Sturmian bounds for H₁₈¹⁷⁺ as a staggered octagonal dumbbell

Nucleus 1 (charge 1) is at (0,0,0.6); nucleus 2 (charge 1) is at (0,0,−0.6); nuclei 3–10 (charge 1) are at height z = 1.2, 1.3 from the z axis, at azimuths 0°, 45°, …, 315°; nuclei 11–18 (charge 1) are at height z = −1.2, 1.3 from the z axis, at azimuths 22.5°, 67.5°, …, 337.5°. They are held fixed. An electron in ℝ³, at distances r₁, …, r₁₈ from them, has H = −½Δ − 1/r₁ − … − 1/r₁₈ in atomic units. We enclose its ground energy E.

Bounds are rounded outwards (lower ones down, upper ones up), and the ratios Mv/v up for E's lower bound and down for its upper one. Gaps and percentages of −E come from the printed bounds.

The point group D₈d makes the sites within {1,2} and {3–18} equivalent. The table gives the distances Rᵢⱼ, the potential of the other charges Zⱼ, and ⟨H⟩ (rounded up) in each nucleus's own 1s orbital. Distances, overlaps and matrices are shown rounded, but used unrounded.
site | to 1,2 | to 3–18 | Σ Zⱼ/Rᵢⱼ | 1s energy
1 | 1.2 | 1.43 (×8), 2.22 (×8) | 10.0 | −9.44
3 | 1.43, 2.22 | 0.995 (×2), 1.84 (×2), 2.40 (×2), 2.45 (×2), 2.6, 2.80 (×2), 3.23 (×2), 3.50 (×2) | 8.18 | −7.87
Site 1 gives E ≤ −9.44, and merging all 18 units of charge gives E ≥ −162.

In the inner product of −½Δ + k²/2, k/rᵢ = Σₙ Pᵢₙ/n, where Pᵢₙ projects on the n² Sturmians of shell n about site i (hydrogen orbitals, all with exponent k). So H ≥ −k²/2 exactly when K = Σ ZᵢPᵢₙ/n is at most k (Birman–Schwinger). Past shell N, replacing 1/n by 1/(N+1) raises K and gives a lower bound on E, while replacing it by 0 gives an upper bound. As Σₙ Pᵢₙ = 1, either leaves a finite matrix.

For N = 1, K ≤ 9 + ½Σ ZᵢPᵢ₁, and that sum's nonzero eigenvalues are those of Mᵢⱼ = S(Rᵢⱼ)Zⱼ, with the overlap S(R) = (1+kR)e^(−kR). For a positive v, the top one lies between the least and greatest (Mv)ᵢ/vᵢ (Collatz–Wielandt). At k = 9.6, S(0.995) = 0.00075 and the rest are under 0.0005. With v = 1 the greatest ratio is 1.002. So K ≤ 9 + 1.002/2 ≤ 9.6, and E ≥ −46.08.
For the upper bound, K ≥ Σ ZᵢPᵢ₁. At k = 2.25, S(0.995) = 0.345, S(1.2) = 0.249, S(1.43) = 0.168, S(1.84) = 0.082, S(2.22) = 0.041, S(2.40) = 0.029, S(2.45) = 0.026, S(2.6) = 0.020, S(2.80) = 0.013, S(3.23) = 0.0058 and S(3.50) = 0.0034. Here are M, with its columns summed over equivalent sites, and a v:
M | 1,2 | 3–18 | v | Mv/v
1 | 1.249 | 1.672 | 3 | 2.363
3 | 0.209 | 2.029 | 2 | 2.342
So K reaches 2.342 ≥ 2.25, and E ≤ −2.53125.

More shells, with k tuned, give these bounds in interval arithmetic. Only functions invariant under D₈d are needed, as the ground state is positive.
N | functions | tail 18/(N+1) | lower | upper | gap/(−E) | time
1 | 2 | 9 | −45.2 | −2.6 | 408% | 20 ms
2 | 7 | 6 | −22.4 | −4.3 | 173% | 20 ms
3 | 16 | 9/2 | −14.4 | −5.9 | 81% | 20 ms
4 | 30 | 18/5 | −11.7 | −7.5 | 40% | 20 ms
6 | 77 | 18/7 | −10.53 | −9.84 | 6.6% | 30 ms
8 | 156 | 2 | −10.454 | −10.385 | 0.66% | 50 ms
12 | 452 | 18/13 | −10.443 | −10.432 | 0.11% | 0.3 s
16 | 988 | 18/17 | −10.4405 | −10.4366 | 0.037% | 1.4 s
20 | 1838 | 6/7 | −10.4398 | −10.4379 | 0.018% | 6.0 s
From N = 12 to 20 the gap falls like N^−3.4. The upper bound passes site 1's −9.44 by N = 6. An uncertified Ritz calculation in 576 Gaussians gives −10.4383.

A cut only misprices the weight beyond it. Here, uncertified, are the N = 20 trial state's weights ⟨Pᵢₙ⟩ in percent, the Gaussians' ⟨1/rᵢ⟩ = −∂E/∂Zᵢ, and the same derivative of the N = 2 lower bound.
site | n=1 | 2 | 3 | 4 | 5 | 6 | 7 | n>7 | ⟨1/rᵢ⟩ | at N=2
1 | 17.7 | 28.8 | 25.3 | 17.3 | 8.4 | 1.9 | 0.2 | 0.4 | 1.19 | 2.23
3 | 0.9 | 3.9 | 11.3 | 21.2 | 26.0 | 20.3 | 10.7 | 5.7 | 0.573 | 2.47
So ⟨−½Δ⟩ ≈ −10.44 + 2×1.19 + 16×0.573 ≈ 1.1. Cutting only some sites from 12 shells to 2 drops the lower bound from −10.45 to −21.01 for {3–18} (101% of −E) and −10.62 for {1,2} (1.6%).

Taking one nucleus away, with the others fixed, releases its repulsion less the rise in E:
removed | N | new E | repulsion lost | net energy released
1 | 13 | [−9.5053, −9.4967] | [10.0237, 10.0238] | [9.080, 9.092]
3 | 6 | [−9.99, −9.41] | [8.1836, 8.1837] | [7.15, 7.74]
Losing nucleus 1 provably releases most among these.